Density-matrix bounds for protonated hydrogen cyanide (HCNH⁺) as the N–H2 bond stretches, (8e, 8o)

The model geometry is linear, with these bond lengths in Å: C–N 1.14; C–H1 1.10; N–H2 1.02. From there N–H2 is set to r = 0.9, 1.02, 1.2, 1.5, 1.7, 2 and 2.6 Å, the pieces moving rigidly. At each point H is the Coulomb Hamiltonian of 8 electrons in the 8 natural orbitals of a ¹A₁ CASSCF/def2-SVP solution, with 3 inner orbitals (3 a₁) kept full. This finite model is defined by its integrals in double precision, and its lower bounds say nothing about the continuum.

Orbitals at 1.02 Å (C2v labels; main atomic weights):
1 (a₁): σ(C–N); N 2s 46%, C 2p 28%
2 (a₁): σ(N–H2); N 2p 56%, H2 1s 27%
3 (b₁), 4 (b₂): π(C–N); N 2p 61%, C 2p 38%
5 (b₁), 6 (b₂): π*(C–N); C 2p 59%, N 2p 37%
7 (a₁): σ*(C–N, N–H2); N 2s 37%, H2 1s 37%
8 (a₁): σ*(C–N, N–H2); N 2p 32%, H2 1s 26%, C 2s 24%

E(r) is H's lowest singlet eigenvalue, in millihartree (mEh) from −93.085 hartree. The correlation energy will mean its depth below the restricted Hartree–Fock solution of H that is reached from Φ, the closed-shell determinant of these orbitals with most weight in that state. How do the lower bounds hold up along this path, and do MP2 or coupled cluster fall below them?

Energy bounds are rounded outwards (lower ones down, upper ones up), and MP2, CCSD and CCSD(T) energies towards E. The bounds' gaps, and the percentages that follow, come from the printed numbers.

⟨H⟩ is linear in the one- and two-electron density matrices (the moments), so its minimum under conditions that every state obeys is a lower bound, here certified in interval arithmetic. The minimizing moments are called the optimum. With annihilators a, occupations n = a†a and their total N, ⟨B†B⟩ ≥ 0 for any linear combination B of monomials aa (D), a†a† (Q) or a†a (G). For aaa (T1) or a†aa (T2), the three-electron terms cancel in ⟨B†B + BB†⟩ ≥ 0. The moments are spin-invariant, and obey the sum rules ⟨X(N − 8)⟩ = ⟨XS_z⟩ = 0 for X = 1 or a†a.

Full CI gives the trial state Ψ (¹A₁), which is numerically exact, so the gaps below are the lower bounds' own slack.
r | natural occupations | weight of Φ | correlation energy | E ≤
0.9 Å | 1.99 1.98 1.94 1.94 0.06 0.06 0.02 0.01 | 0.93 | 147 | −133.370
1.02 Å | 1.98 1.98 1.94 1.94 0.06 0.06 0.02 0.02 | 0.93 | 150 | −150.927
1.2 Å | 1.98 1.97 1.94 1.94 0.06 0.06 0.03 0.02 | 0.92 | 156 | −134.730
1.5 Å | 1.98 1.95 1.94 1.94 0.06 0.06 0.05 0.02 | 0.91 | 165 | −76.043
1.7 Å | 1.98 1.94 1.94 1.94 0.06 0.06 0.06 0.02 | 0.90 | 169 | −37.309
2 Å | 1.98 1.94 1.94 1.92 0.08 0.06 0.06 0.02 | 0.89 | 173 | 10.741
2.6 Å | 1.98 1.94 1.94 1.90 0.10 0.06 0.06 0.02 | 0.89 | 173 | 73.584

Lower bounds, with each gap as a share of the correlation energy:
r | DQ | DQG | DQG+T1 | DQG+T1+T2
0.9 Å | −898 (520%) | −147.54 (9.6%) | −138.71 (3.6%) | −134.240 (0.59%)
1.02 Å | −963 (541%) | −166.19 (10%) | −156.43 (3.7%) | −151.828 (0.60%)
1.2 Å | −1011 (562%) | −151.43 (11%) | −140.56 (3.7%) | −135.692 (0.62%)
1.5 Å | −1033 (580%) | −94.78 (11%) | −82.60 (4.0%) | −77.124 (0.66%)
1.7 Å | −1032 (589%) | −57.22 (12%) | −44.29 (4.1%) | −38.465 (0.68%)
2 Å | −1026 (599%) | −10.6 (12%) | 3.32 (4.3%) | 9.502 (0.72%)
2.6 Å | −1017 (630%) | 50.7 (13%) | 65.75 (4.5%) | 72.271 (0.76%)
mean seconds | 0.2 | 0.3 | 0.7 | 3.6

Next is the DQG optimum, uncertified. An eigenvalue is the least value of a condition's mean square over B with coefficients of norm 1 (– if above −10⁻⁵).
r | DQG gap | largest difference from Ψ's occupations | T1 eigenvalue | T2 eigenvalue | gap closed by T1
0.9 Å | 14.17 | 0.0073 | −0.0054 | −0.0081 | 62%
1.02 Å | 15.263 | 0.0077 | −0.0061 | −0.0088 | 64%
1.2 Å | 16.70 | 0.0086 | −0.0071 | −0.010 | 65%
1.5 Å | 18.737 | 0.011 | −0.0087 | −0.013 | 65%
1.7 Å | 19.911 | 0.014 | −0.0098 | −0.015 | 65%
2 Å | 21.341 | 0.019 | −0.011 | −0.016 | 65%
2.6 Å | 22.884 | 0.027 | −0.012 | −0.019 | 66%

At 1.02 Å, Ψ has the leading weights |22220000⟩ 0.928, |22111100⟩ 0.017, |22022000⟩ 0.014 (digits are occupations of that point's natural orbitals, in order). The DQG optimum violates T1, for example on orbitals 2 [σ(N–H2)] and 7, 8 [σ*(C–N, N–H2)]. Take B₁ = a₈↓a₈↑a₂↑ and B₂ = a₇↓a₇↑a₂↑ (braces are anticommutators).
rounded mean of | Ψ | DQG
{B₁†, B₁} = n₂↑n₈↑n₈↓ + (1−n₂↑)(1−n₈↑)(1−n₈↓) = 1 − n₂↑ − n₈↑ − n₈↓ + n₂↑n₈↑ + n₂↑n₈↓ + n₈↑n₈↓ | 0.0036 | 0.0018
{B₂†, B₂} = n₂↑n₇↑n₇↓ + (1−n₂↑)(1−n₇↑)(1−n₇↓) | 0.0059 | 0.0014
{B₁†, B₂} = [n₂↑ + (1−n₂↑)]a†₈↑a†₈↓a₇↓a₇↑ = a†₈↑a†₈↓a₇↓a₇↑ | 0.0024 | 0.0035
In the last column the cross term's size exceeds the Cauchy–Schwarz limit √(0.0018×0.0014) = 0.0016. For B = B₁ − B₂, ⟨B†B + BB†⟩ = 0.0018 + 0.0014 − 2×0.0035 = −0.0038, against 0.0047 in Ψ. Alone, this 2×2 block gives E ≥ −166.03, closing 1.0% of the gap.

That optimum also violates T2, for example on orbitals 2 [σ(N–H2)], 3 [π(C–N)], 5 [π*(C–N)] and 8 [σ*(C–N, N–H2)]. Take B₁ = a†₈↓a₅↓a₂↑ and B₂ = a†₂↓a₃↓a₂↑.
rounded mean of | Ψ | DQG
{B₁†, B₁} = n₂↑n₅↓(1−n₈↓) + (1−n₂↑)(1−n₅↓)n₈↓ = n₈↓ + n₂↑n₅↓ − n₂↑n₈↓ − n₅↓n₈↓ | 0.0292 | 0.0325
{B₂†, B₂} = n₂↑(1−n₂↓)n₃↓ + (1−n₂↑)n₂↓(1−n₃↓) | 0.0048 | 0.0015
{B₁†, B₂} = [n₂↑ + (1−n₂↑)]a†₂↓a†₅↓a₈↓a₃↓ = a†₂↓a†₅↓a₈↓a₃↓ | 0.0089 | 0.0107
In the last column the cross term's size exceeds the Cauchy–Schwarz limit √(0.0325×0.0015) = 0.0070. For B = B₁ − 3B₂, ⟨B†B + BB†⟩ = 0.0325 + 9×0.0015 − 6×0.0107 = −0.0182, against 0.0190 in Ψ. Alone, this 2×2 block gives E ≥ −166.07, closing 0.8% of the gap.

At 2.6 Å, where the DQG gap is largest in mEh, Ψ has the leading weights |22220000⟩ 0.886, |22202000⟩ 0.035, |21120110⟩ 0.016. The DQG optimum violates T1, for example on orbitals 4 [σ(N–H2)] and 5 [σ*(N–H2)]. For B = a₅↓a₅↑a₄↑, {B†, B} = n₄↑n₅↑n₅↓ + (1−n₄↑)(1−n₅↑)(1−n₅↓) = 1 − n₄↑ − n₅↑ − n₅↓ + n₄↑n₅↑ + n₄↑n₅↓ + n₅↑n₅↓ has the mean 0.002 in Ψ, but −0.003 in that optimum. Alone, this inequality gives E ≥ 51.0, closing 1.3% of the gap.

That optimum also violates T2, for example on orbitals 2 [π(C–N)], 4 [σ(N–H2)], 5 [σ*(N–H2)] and 6 [π*(C–N)]. Take B₁ = a†₂↓a₆↑a₄↑ and B₂ = a†₄↓a₅↑a₄↑.
rounded mean of | Ψ | DQG
{B₁†, B₁} = (1−n₂↓)n₄↑n₆↑ + n₂↓(1−n₄↑)(1−n₆↑) = n₂↓ − n₂↓n₄↑ − n₂↓n₆↑ + n₄↑n₆↑ | 0.058 | 0.058
{B₂†, B₂} = n₄↑(1−n₄↓)n₅↑ + (1−n₄↑)n₄↓(1−n₅↑) | 0.007 | 0.001
{B₁†, B₂} = −[n₄↑ + (1−n₄↑)]a†₄↓a†₆↑a₅↑a₂↓ = −a†₄↓a†₆↑a₅↑a₂↓ | −0.013 | −0.017
In the last column the cross term's size exceeds the Cauchy–Schwarz limit √(0.058×0.001) = 0.008. For B = B₁ + 3B₂, ⟨B†B + BB†⟩ = 0.058 + 9×0.001 − 6×0.017 = −0.035, against 0.043 in Ψ. Alone, this 2×2 block gives E ≥ 51.0, closing 1.3% of the gap.

MP2, CCSD (iterated from the CISD amplitudes) and CCSD(T) are floating-point values for the same H, on the restricted Hartree–Fock solution that Φ relaxes to.
r | HOMO–LUMO gap (hartree) | MP2 | CCSD | CCSD(T)
0.9 Å | 0.90 | −126.8 | −131.59 | −131.99
1.02 Å | 0.90 | −143.7 | −149.11 | −149.50
1.2 Å | 0.90 | −126.6 | −132.80 | −133.21
1.5 Å | 0.79 | −66.8 | −73.8 | −74.33
1.7 Å | 0.69 | −27.8 | −34.8 | −35.48
2 Å | 0.59 | 20.0 | 13.8 | 12.66
2.6 Å | 0.47 | 80.9 | 77.7 | 75.33
All the values shown lie above the upper bounds, and so above E.

One point's lower bound and another's upper bound enclose E(2.6 Å) − E(1.02 Å), which the trial energies put at 224.511.
conditions | at least | at most | width over that
DQG | 50.7 − (−150.927) = 201.627 | 73.584 − (−166.19) = 239.774 | 17%
DQG+T1 | 65.75 − (−150.927) = 216.677 | 73.584 − (−156.43) = 230.014 | 5.9%
DQG+T1+T2 | 72.271 − (−150.927) = 223.198 | 73.584 − (−151.828) = 225.412 | 0.99%
DQG+T1 proves that 1.02 Å is the lowest of these points in this orbital space, whereas DQG cannot rule out 1.2 Å.